Positive kernels for the spin-½ chain with Ising couplings 4/(r + 1)² and short-range XX bonds

Each site n ∈ ℤ has a spin Sₙ of length ½ (ħ = 1), and

H = Σₙ Σᵣ J(r) SᶻₙSᶻₙ₊ᵣ + Σₙ [2 (SˣₙSˣₙ₊₁ + SʸₙSʸₙ₊₁)],

with J(r) = 4/(r + 1)² for every r ≥ 1. Bound the ground-state energy per site, e, with no cut-off on the range.

Bounds are rounded outwards (lower ones down, upper ones up), and each term of a lower bound, such as the self-energy, is rounded down. Gaps and percentages come from the printed numbers.

For a block of ℓ adjacent spins with total spin T, let Q(ℓ) = (Tᶻ)² ≥ 0. Summed over positions, it holds each pair at distance r < ℓ with weight 2(ℓ − r), and each (Sᶻₙ)² with weight ℓ. Since J = 1, 4/9, 1/4, 4/25, 1/9, 4/49, … is convex, the numbers a(ℓ) = [J(ℓ − 1) − 2J(ℓ) + J(ℓ + 1)]/2 are positive: a(4) = 37/1800, a(5) ≈ 0.00971, a(6) ≈ 0.00517, a(7) ≈ 0.00301, …. Per site, the sum of a(ℓ)Q(ℓ) over ℓ ≥ 4 is ½G(0) (Sᶻₙ)² + Σᵣ G(r) SᶻₙSᶻₙ₊ᵣ, where G equals J for r ≥ 3 and continues inwards along a straight line, G(2) = 17/50, G(1) = 43/100 and G(0) = 13/25. G is called a positive kernel because this operator is nonnegative. Odd blocks have half-integer spin and Q ≥ 1/4, so it is even at least (1/4)[a(5) + a(7) + …] ≥ 0.0038.

Taking that operator out of H leaves J − G = 57/100 at r = 1 and 47/450 at r = 2, the short-range terms, and the self-energy −(13/50) (Sᶻₙ)² = −13/200. Apart from that constant, this is the sum of the translates of

K = (57/200) (Sᶻ₁Sᶻ₂ + Sᶻ₂Sᶻ₃) + (47/450) Sᶻ₁Sᶻ₃ + Sˣ₁Sˣ₂ + Sʸ₁Sʸ₂ + Sˣ₂Sˣ₃ + Sʸ₂Sʸ₃,

and so at least K's lowest level per site. The sectors of K begin at −0.7798 for total Sᶻ = ±½ (3 states) and 607/3600 ≈ 0.169 for ±3/2 (1). So e ≥ −0.7798 − 0.065 + 0.0038 = −0.841.

A matrix-product state of bond dimension 24, with blocks of over 49 spins bounded piecewise by Cauchy–Schwarz, gives e ≤ −0.745. It has ⟨Q(4)⟩ = 0.33, ⟨Q(5)⟩ = 0.35, ⟨Q(6)⟩ = 0.36, ⟨Q(7)⟩ = 0.37 and ⟨Q(12)⟩ = 0.41. Its Σ a(ℓ)[⟨Q(ℓ)⟩ − min Q(ℓ)] over 4 ≤ ℓ ≤ 49 is 0.0118, which is 12% of the gap from −0.745 down to −0.841.

Using only blocks with ℓ ≥ 6 gives G(0), …, G(4) ≈ 0.2585, 0.2290, 0.1995, 0.1701, 0.1406, so J − G ≈ 0.7710, 0.2449, 0.0799, 0.0194. Sharing each remaining term unevenly among its copies on five spins gives

K = 0.1 Sᶻ₁Sᶻ₂ + 0.2855 Sᶻ₂Sᶻ₃ + 0.2855 Sᶻ₃Sᶻ₄ + 0.1 Sᶻ₄Sᶻ₅ + 0.1 Sᶻ₁Sᶻ₃ + 0.0449 Sᶻ₂Sᶻ₄ + 0.1 Sᶻ₃Sᶻ₅ + 0.03995 Sᶻ₁Sᶻ₄ + 0.03995 Sᶻ₂Sᶻ₅ + 0.0194 Sᶻ₁Sᶻ₅ + 0.4 (Sˣ₁Sˣ₂ + Sʸ₁Sʸ₂) + 0.6 (Sˣ₂Sˣ₃ + Sʸ₂Sʸ₃) + 0.6 (Sˣ₃Sˣ₄ + Sʸ₃Sʸ₄) + 0.4 (Sˣ₄Sˣ₅ + Sʸ₄Sʸ₅).

The sectors of K begin at −0.7581 for total Sᶻ = ±½, −0.489 for ±3/2 and 0.2788 for ±5/2. So e ≥ −0.7581 − 0.0324 (self-energy) + 0.0014 (odd blocks) − 0.0001 (rounding of the couplings) = −0.7892.

Below, couplings that fit in a cluster are bounded by minimizing over density matrices with equal left and right marginals. The longer ones are each set to their least value, −0.25 J(r), or absorbed in a kernel that equals J at those distances. It is the straight line, or an optimized one that may hold any squares of weighted sums of 25 adjacent spins and reweight the odd blocks. A gap is the distance to −0.745 as a fraction of |e| ≈ 0.745.

spins | ΣJ beyond the cluster | bond by bond | gap | straight line | gap | optimized | gap | its time
3 | 1.1 | −1.117 | 50% | −0.841 | 13% | −0.840 | 13% | 0.1 s
4 | 0.89 | −1.087 | 46% | −0.841 | 13% | −0.840 | 13% | 0.1 s
5 | 0.73 | −0.968 | 30% | −0.789 | 5.9% | −0.788 | 5.8% | 0.1 s
6 | 0.61 | −0.954 | 28% | −0.789 | 5.9% | −0.788 | 5.8% | 0.2 s
7 | 0.53 | −0.903 | 21% | −0.770 | 3.4% | −0.770 | 3.4% | 0.3 s
8 | 0.47 | −0.895 | 20% | −0.770 | 3.4% | −0.770 | 3.4% | 3 s

Altogether −0.770 ≤ e ≤ −0.745. The lower bound comes from the table's optimized entry for seven spins, by a separate certificate that is not printed. On eight spins the optimized kernel leaves a gap of 0.025, 6.0 times smaller than the 0.150 from bounding far bonds one by one. The kernels there, and the uncertified means of SᶻₙSᶻₙ₊ᵣ, are:

r | J | straight-line G | optimized G | mean with the optimized G | in the trial state
0 | – | 0.124 | 0.132 | – | –
1 | 1.0 | 0.115 | 0.127 | −0.119 | −0.115
2 | 0.44 | 0.106 | 0.120 | 0.013 | 0.012
3 | 0.25 | 0.096 | 0.111 | −0.024 | −0.017
4 | 0.16 | 0.087 | 0.099 | 0.009 | 0.006
5 | 0.11 | 0.078 | 0.086 | −0.024 | −0.007
6 | 0.082 | 0.068 | 0.073 | 0.013 | 0.003
7 | 0.063 | 0.059 | 0.061 | −0.119 | −0.004